Weighted clusters for the spin-1/2 XXZ model on the body-centred tetragonal lattice, J = (0.2, 1), Δ = −0.5

Spins 1/2 sit on the infinite body-centred tetragonal lattice (square layers, each over the squares' centres of the last). Its 3D cell has one site (A), and A(0,0,1) is A shifted by (0,0,1) cells. Each cell's six bonds form two symmetry classes:
class 1, J₁ = 0.2: A–A(0,0,1), A–A(1,−1,0) (in a layer, making sheets)
class 2, J₂ = 1: A–A(1,0,0), A–A(0,1,0), A–A(1,0,1), A–A(0,1,1) (between layers, making a connected net)
H = Σ J (SˣᵢSˣⱼ + SʸᵢSʸⱼ + Δ SᶻᵢSᶻⱼ) counts each bond once, with Δ = −0.5 and ħ = 1. Bound the ground-state energy per site, e.

Bounds are rounded outwards (lower ones down, upper ones up), and a tiny safety margin can shift even round values. Unless stated otherwise, gaps and percentages come from the printed numbers.

Let t₁, t₂ be the means of ⟨SˣSˣ + SʸSʸ⟩ over each class and z₁, z₂ those of ⟨SᶻSᶻ⟩ over each class. Then e = 0.4 t₁ + 4t₂ − 0.2 z₁ − 2z₂. One bond splits by its total Sᶻ, with levels −0.075, 0.125, −0.025 in class 1; −0.375, 0.625, −0.125 in class 2. Term by term, e ≥ −2 × 0.075 − 4 × 0.375 = −1.6500.

Any state bounds e from above. These repeat a unit along the given cell vectors, perhaps with commuting or disjoint gates on top, so that interval arithmetic can evaluate them on the infinite lattice.
optimized unit | repeated by | e ≤
two unentangled spins | (1,1,1) (1,−1,0) (0,0,1) | −0.9 + 10⁻⁶
two spins with 12 commuting gates exp(−iθSᶻSᶻ), one a bond, in local axes | (1,1,1) (1,−1,0) (0,0,1) | −0.9099
one 4-site cluster | (1,1,1) (1,−1,1) (1,−1,−1) | −0.9026
one 4-site cluster joined by one 4-site gate | (1,−1,1) (1,−1,−1) (0,2,1) | −0.9051

For Anderson's cluster bound, spread one cell's total couplings, 0.4 for t₁, 4 for t₂, −0.2 for z₁ and −2 for z₂, over the matching terms in a cluster, to make an operator W. Averaged over its symmetry copies, ⟨W⟩ = e in the ground state, so e ≥ λ for its lowest eigenvalue λ. The weights can be tuned, and other terms added with weights that cancel over equivalent places, since neither changes that average. These are six of 50 clusters tried with tuned weights, each the best trade-off of bound and simplicity in its size range, except V, picked as a weaker contrast:
I, a triangle with two of its 22 neighbours: A, A(1,0,0), A(0,1,0), A(1,0,1), A(0,1,1)
II, a triangle with four of its 22 neighbours: A, A(1,0,0), A(0,1,0), A(0,0,−1), A(1,1,0), A(1,0,1), A(0,1,1)
III, A with eight of its twelve neighbours: A, A(1,0,0), A(−1,0,0), A(0,1,0), A(0,−1,0), A(1,0,1), A(−1,0,−1), A(0,1,1), A(0,−1,−1)
IV, A with eight of its twelve neighbours and two further sites: A, A(1,0,0), A(−1,0,0), A(0,1,0), A(0,−1,0), A(1,0,1), A(−1,0,−1), A(0,1,1), A(0,−1,−1), A(1,1,1), A(−1,−1,−1)
V, a class-1 square with eight of its 26 neighbours: A, A(0,0,1), A(1,−1,1), A(1,−1,0), A(1,0,0), A(−1,0,0), A(0,1,1), A(0,−1,1), A(0,−1,−1), A(1,−2,0), A(1,0,2), A(2,−1,1)
VI, A with its twelve neighbours: A, A(0,0,1), A(0,0,−1), A(1,−1,0), A(−1,1,0), A(1,0,0), A(−1,0,0), A(0,1,0), A(0,−1,0), A(1,0,1), A(−1,0,−1), A(0,1,1), A(0,−1,−1)

The table has certified lower bounds on e, with the number of free weights in brackets. The gap is from a row's best bound to the best trial state's energy, relative to that energy's magnitude, 0.9099.
cluster | sites | bonds by class | equal weights | tuned weights | added pair terms | added four-site terms | gap | seconds
I | 5 | 4+4 | −0.9819 | none free | none free | none free | 7.9% | <0.1
II | 7 | 5+8 | −0.9813 | −0.9670 (12) | −0.9670 (14) | −0.9666 (63) | 6.2% | 0.3
III | 9 | 8+8 | −0.9468 | none free | none free | none free | 4.1% | 0.3
IV | 11 | 8+16 | −0.9489 | −0.9423 (2) | −0.9402 (4) | −0.9402 (15) | 3.3% | 1
V | 12 | 4+16 | −0.9717 | none free | −0.9599 (2) | −0.9599 (3) | 5.5% | 1
VI | 13 | 12+24 | −0.9473 | −0.9378 (4) | −0.9371 (6) | not run | 3.0% | 1
On VI, tuned weights close 25% of the gap from −0.9473 and added pair terms 1.9%. The 11 sites of IV beat the 12 of V by 0.0197.

Number the sites of IV from 1 to 11. Each row's terms share its weight evenly.
for | terms | equal weight | mean in a ground state of that W | tuned weight
t₁ | 2–4, 2–6, 3–5, 3–7, 4–8, 5–9, 6–8, 7–9 | 0.4 | 0.257 | 0.4
t₂ | 1–2, 1–3, 1–4, 1–5, 1–6, 1–7, 1–8, 1–9 | 2 | −0.273 | 3.4
t₂ | 2–10, 3–11, 4–10, 5–11, 6–10, 7–11, 8–10, 9–11 | 2 | −0.289 | 0.6
z₁ | 2–4, 2–6, 3–5, 3–7, 4–8, 5–9, 6–8, 7–9 | −0.2 | −0.009 | −0.2
z₂ | 1–2, 1–3, 1–4, 1–5, 1–6, 1–7, 1–8, 1–9 | −1 | −0.027 | −1.6
z₂ | 2–10, 3–11, 4–10, 5–11, 6–10, 7–11, 8–10, 9–11 | −1 | −0.045 | −0.4
Equal weights let t₂ be −0.289 on 2–10 but −0.273 on the equivalent 1–2. Tuning gives these two terms the weights 0.075 and 0.43, and both means become −0.275 in a mixture of the tuned W's lowest states. For total Sᶻ = 1/2, 3/2, 5/2, 7/2, 9/2, W's lowest levels are −0.9422, −0.9251, −0.8892, −0.8302, −0.7360, and no other sector goes below the least of them. With these rounded weights, interval Cholesky factorization proves W ≥ −0.9423, so e ≥ −0.9423.

That optimum still tells apart operators that the lattice makes equivalent. Added terms equalize the sets (a) and (b) in turn.
set | added terms | mean just before its turn | weight
(a) | Sᶻ₁Sᶻ₁₀, Sᶻ₁Sᶻ₁₁ | −0.010 | 0.5
(a) | Sᶻ₃Sᶻ₈, Sᶻ₅Sᶻ₆, Sᶻ₄Sᶻ₇, Sᶻ₂Sᶻ₉ | −0.029 | −0.5
(b) | SˣSˣ + SʸSʸ on 1–10, 1–11 | 0.264 | 0.3
(b) | SˣSˣ + SʸSʸ on 2–9, 3–8, 4–7, 5–6 | 0.261 | −0.3
The six earlier weights are now 0.4, 3.3, 0.7, −0.2, −1.4, −0.6. With this rounding, W ≥ −0.9404, so e ≥ −0.9404, a gain of 0.0019. With unrounded weights, the two steps bring 79% and 21% of the gain. The table's −0.9402 comes from a separate certificate, with the weights tuned to seven decimals.

The best lower bound is the table's entry for VI with added pair terms, whose certificate isn't printed. So −0.9371 ≤ e ≤ −0.9099, which is 0.0099 to 0.0371 below the unentangled state's −0.9. Diagonalizing 15 sites with periods (2,1,2) (2,−1,−1) (1,−2,1) gives an uncertified −0.5500, which the upper bound rules out for the infinite lattice.
uncertified mean | optimum of cluster VI | best trial state | difference × coefficient in e
t₁ | 0.2552 | 0.2465 | −0.0035
t₂ | −0.2731 | −0.2569 | 0.0648
z₁ | −0.0078 | 0.0020 | −0.0020
z₂ | −0.0257 | −0.0096 | −0.0322
The last column adds up to 0.0271, which differs from cluster VI's gap of 0.0272 owing to rounding.

Retuning cluster IV, without added terms, at other values of Δ gives these bounds, beside its uncertified means:
Δ | e ≥ | t₁ | t₂ | z₁ | z₂
−1.1 | −1.2101 | 0.00 | 0.00 | 0.25 | 0.25
−0.9 | −0.9901 | 0.00 | 0.00 | 0.25 | 0.25
−0.7 | −0.9209 | 0.25 | −0.27 | −0.001 | −0.03
−0.3 | −0.9654 | 0.25 | −0.28 | −0.01 | −0.03
−0.1 | −0.9901 | 0.26 | −0.28 | −0.01 | −0.03
0.3 | −1.0434 | 0.26 | −0.28 | −0.01 | −0.03
Used as a trial state at another Δ, the original ground state has energy e + (0.4 z₁ + 4z₂)(Δ + 0.5), which can't be below that row's bound. Since e ≤ −0.9099, Δ = 0.3 gives 0.4 z₁ + 4z₂ ≥ (−1.0434 + 0.9099)/0.8 ≥ −0.167 and Δ = −0.7 gives 0.4 z₁ + 4z₂ ≤ (−0.9209 + 0.9099)/(−0.2) ≤ 0.055.